An electron and a repulsive charge in a spherical cavity: Temple and Lehmann bounds

In effective atomic units, H = −½∇² + 1/r acts in the 3D continuum region r < 3, with ψ = 0 at r = 3. Enclose E, the second level with ℓ = 1. Levels are counted within that sector.

Bounds, including intermediate ones, are rounded outwards (lower ones down, upper ones up). Gaps and percentages come from the printed numbers.

If E < ρ ≤ E₃, the third level, then (H − E)(H − ρ) ≥ 0. That gives Temple's E ≥ ⟨H⟩ − variance/(ρ − ⟨H⟩) whenever ⟨H⟩ < ρ. Since 1/r ≥ 1/3, and the third level without it is at least 6.605, E₃ ≥ 6.938. Rounding down, take ρ = 6.9.

Put r = 3x and write the radial function as r f(x). On 0 < x < 1,
  Hf = [−x f″ − 4f′ + 6f]/(18x).
The measure is x⁴ dx, and f needs f(1) = 0. The first four basis functions are
  f₁ = 1 − x,  Hf₁ = (5/9)/x − 1/3
  f₂ = x − x²,  Hf₂ = −(2/9)/x + 8/9 − (1/3)x
  f₃ = x² − x³,  Hf₃ = −5/9 + (4/3)x − (1/3)x²
  f₄ = x³ − x⁴,  Hf₄ = −x + (17/9)x² − (1/3)x³
i, j | ⟨fᵢ, fⱼ⟩ | ⟨fᵢ, Hfⱼ⟩ | ⟨Hfᵢ, Hfⱼ⟩
1, 1 | 1/105 | 1/60 | 79/2430
1, 2 | 1/168 | 2/189 | 28/1215
2, 2 | 1/252 | 59/7560 | 191/8505
1, 3 | 1/252 | 11/1512 | 43/2268
2, 3 | 1/360 | 1/168 | 491/22680
3, 3 | 1/495 | 37/7560 | 13/567
1, 4 | 1/360 | 1/189 | 229/13608
2, 4 | 1/495 | 53/11340 | 1429/68040
3, 4 | 1/660 | 29/7128 | 803/34020
4, 4 | 1/858 | 7/1980 | 28423/1122660

The 2×2 secular equation 135ε² − 828ε + 1034 = 0 has roots 1.7457 and 4.3878 (rounded up), so E ≤ 4.3878. Lehmann's vector, which maximizes the Temple bound, is near
  f = 5f₁ − 7f₂ = 5 − 12x + 7x²,
  Hf = (13/3)/x − 71/9 + (7/3)x,
with ⟨H⟩ = 147/40 ≈ 3.68 and variance 5.394. Subtracting 5.394/3.22 ≈ 1.68 gives E ≥ 2.00.
The 3×3 secular equation 36ε³ − 531ε² + 2156ε − 2321 = 0 has roots 1.7207, 4.2852 and 8.7443 (rounded up), so E ≤ 4.2852. Lehmann's vector is near
  f = 5f₁ − 12f₂ + 6f₃ = 5 − 17x + 18x² − 6x³,
  Hf = (49/9)/x − 47/3 + 12x − 2x²,
with ⟨H⟩ = 121/28 ≈ 4.3214 and variance 2.2291. Subtracting 2.2291/2.5786 ≈ 0.8645 gives E ≥ 3.456.
The 4×4 secular equation 567ε⁴ − 16758ε³ + 154649ε² − 515570ε + 509652 = 0 has roots 1.7207, 4.0889, 8.2389 and 15.508 (rounded up), so E ≤ 4.0889. Lehmann's vector is near
  f = 4f₁ + 20f₂ − 69f₃ + 42f₄ = 4 + 16x − 89x² + 111x³ − 42x⁴,
  Hf = −(20/9)/x + 493/9 − (422/3)x + (307/3)x² − 14x³,
with ⟨H⟩ = 80509/19640 ≈ 4.0992 and variance 0.1350. Subtracting 0.1350/2.801 ≈ 0.0482 gives E ≥ 4.0510.

More polynomials close the gap, which is given relative to Δ = E₃ − E ≈ 3.40:
functions | Ritz upper | Temple with Ritz's vector | Lehmann lower | gap/Δ | seconds
2 | 4.4 | 1.8 | 2.0 | 0.71 | 0.002
3 | 4.29 | 3.15 | 3.48 | 0.24 | 0.003
4 | 4.089 | 3.968 | 4.053 | 0.011 | 0.004
5 | 4.087 | 4.032 | 4.066 | 0.0062 | 0.005
7 | 4.08330 | 4.08267 | 4.08304 | 7.6e-5 | 0.008
9 | 4.08327618 | 4.08327387 | 4.08327532 | 2.5e-7 | 0.01
12 | 4.0832761451313 | 4.0832761451259 | 4.0832761451298 | 4.4e-13 | 0.02

The lower bound that each floor gives, with four functions (the last is min Hψ/ψ for a polynomial with two nodes):
floor | ρ | Lehmann
potential's minimum | 6.938 | 4.0541
local energy | 7.48 | 4.0614
At ρ = 6.9, raising the lower bound from 4.053 to 4.0832761451298 closes 84% of the 4-function gap.

Local-energy bounds on the lowest level at four values of ℓ:
ℓ | lower | upper
0 | 1.2797 | 1.2798
1 | 1.7205 | 1.7206
2 | 2.3828 | 2.3829
3 | 3.2146 | 3.2147
So E lies above the lowest levels of ℓ = 0, 1, 2 and 3.